How many s, p, d and f electrons does Mo¹⁴⁺ have?

Mo¹⁴⁺ (nickel-like molybdenum) has 28 electrons and a fixed nucleus, with H = Σᵢ(−½∇ᵢ² − 42/rᵢ) + W (continuum, nonrelativistic, atomic units), where W sums 1/rᵢⱼ over 378 pairs. Let n count the electrons with orbital angular momentum l. Bound ⟨n⟩ in an exact ground state, of energy E.

Bounds are rounded outwards (lower ones down, upper ones up). The gap and percentages come from the printed numbers.

The Hartree–Fock determinant [Ar] 3d¹⁰ ¹S gives E ≤ −3908. So for any number t, a lower bound L on H + tn gives, in the ground state, t⟨n⟩ ≥ L − E ≥ L + 3908. Smearing the 28 electrons to Gaussians of width s lowers their repulsion, and their difference from a screening charge (charges q shaped like exp(−r²/a²)) has a positive Coulomb energy. Dropping that square gives Onsager's inequality W ≥ Σᵢu(rᵢ) − D, with u(r) = maxₛ[Σq erf(r/√(a² + s²))/r − 1/(√(2π)s)] and D = ΣΣqq′/√(π(a² + a′²)). That leaves independent electrons, whose lowest levels we add up. At t = 0, (q, a) = (1.6, 0.035), (5.6, 0.1), (10.6, 0.27), (10.1, 0.44) gives D ≤ 1227.92 (the unrounded sum of self-energies near 29.2, 125, 166, 92.5 and cross terms near 95.4, 70.3, 41.3, 233, 141, 234). At a few radii, with one term for each Gaussian and the smeared electron's self-energy last, adding the terms as rounded:

r | best s | u(r) | screened charge 42 − ru
0.02 | 0.025 | 39 + 61 + 44 + 26 − 16 = 154 | 38.9
0.05 | 0.034 | 27.3 + 55.6 + 43.5 + 25.7 − 11.7 = 140.4 | 35.0
0.1 | 0.050 | 15.7 + 44.5 + 41.7 + 25.3 − 8.0 = 119.2 | 30.1
0.2 | 0.082 | 8.0 + 27.2 + 36.2 + 23.9 − 4.9 = 90.4 | 23.9
0.5 | 0.18 | 3.20 + 11.19 + 20.58 + 17.43 − 2.22 = 50.18 | 16.9
1 | 0.42 | 1.60 + 5.59 + 10.55 + 9.90 − 0.95 = 26.69 | 15.3

Lower bounds on the filled levels of −½∇² − 42/r + u are 1s² −735.51, 2s² −114.80, 2p⁶ −107.66, 3s² −29.82, 3p⁶ −26.93, 3d¹⁰ −21.47, so E ≥ −2782.50 − 1227.92 ≥ −4011. That gap, 103 or 2.6% of the upper bound's size, gets divided by t, so t can't be small, while a large t distorts the atom.

The term tn shifts every level of one l by t, so t > 0 bounds the count from below and t < 0 from above. Each time the screening is refitted and the levels are refilled. An l that the determinant leaves empty is only lowered. The table has the best t of a round series, and, if that gives information, a smaller and a larger one.

l | t | L | count
s | 50 | −3773 | ≥ 2.7
s | 100 | −3573 | ≥ 3.3
s | 200 | −3359 | ≥ 2.7
s | −15 | −4112 | ≤ 13.6
s | −30 | −4279 | ≤ 12.4
s | −70 | −5070 | ≤ 16.6
p | 10 | −3891 | ≥ 1.7
p | 20 | −3784 | ≥ 6.2
p | 50 | −3604 | ≥ 6.0
p | −10 | −4131 | ≤ 22.3
p | −20 | −4300 | ≤ 19.6
p | −50 | −4988 | ≤ 21.6
d | 10 | −3912 | ≥ −0.4 (no information)
d | 20 | −3874 | ≥ 1.7
d | 50 | −3874 | ≥ 0.6
d | −10 | −4111 | ≤ 20.3
d | −20 | −4218 | ≤ 15.5
d | −50 | −4751 | ≤ 16.9
f | −10 | −4011 | ≤ 10.3
f | −20 | −4041 | ≤ 6.7
f | −50 | −4504 | ≤ 12.0

With the s levels raised by 100, (q, a) = (1.8, 0.037), (6.1, 0.11), (14.1, 0.3), (5.8, 0.63) gives D ≤ 1174.14 and, per electron, the lower bounds 1s² −638.71, 2p⁶ −110.11, 3p⁶ −28.52, 3d¹⁰ −23.13, 2s² −17.13, 4p² −11.97, so H + tn ≥ −2398.70 − 1174.14 ≥ −3573. Compared with t = 0, the filling has 2 more in 4p, with 2 fewer in 3s. Hence the s count is ≥ (−3573 + 3908)/100 ≥ 3.3.

With the p levels raised by 20, (q, a) = (1.7, 0.036), (6.1, 0.11), (12, 0.28), (8, 0.74) gives D ≤ 1095.08 and, per electron, the lower bounds 1s² −743.17, 2s² −120.80, 2p⁶ −93.89, 3s² −33.82, 3d¹⁰ −25.81, 4s² −13.88, 3p⁴ −11.03, so H + tn ≥ −2688.90 − 1095.08 ≥ −3784. Compared with t = 0, the filling has 2 more in 4s, with 2 fewer in 3p. Hence the p count is ≥ (−3784 + 3908)/20 ≥ 6.2.

With the d levels raised by 20, (q, a) = (1.7, 0.035), (6.1, 0.1), (8.3, 0.28), (11.9, 0.72) gives D ≤ 1005.64 and, per electron, the lower bounds 1s² −746.11, 2s² −126.28, 2p⁶ −119.24, 3s² −36.76, 3p⁶ −34.09, 4s² −14.62, 4p⁶ −13.54, 4f² −9.67, so H + tn ≥ −2868.10 − 1005.64 ≥ −3874. Compared with t = 0, the filling has 2 more in 4s, 6 more in 4p and 2 more in 4f, with 10 fewer in 3d. Hence the d count is ≥ (−3874 + 3908)/20 ≥ 1.7.

Taking the best rows, and that each count lies between 0 and 28:

l | determinant | certified
s | 2 + 2 + 2 | 3.3 to 12.4
p | 6 + 6 | 6.2 to 19.6
d | 10 | 1.7 to 15.5
f | 0 | 0.0 to 6.7

The lower bounds account for 11.2 of the 28 electrons, or 40%. The table shows a positive mean count for s, p and d, and leaves that open for f.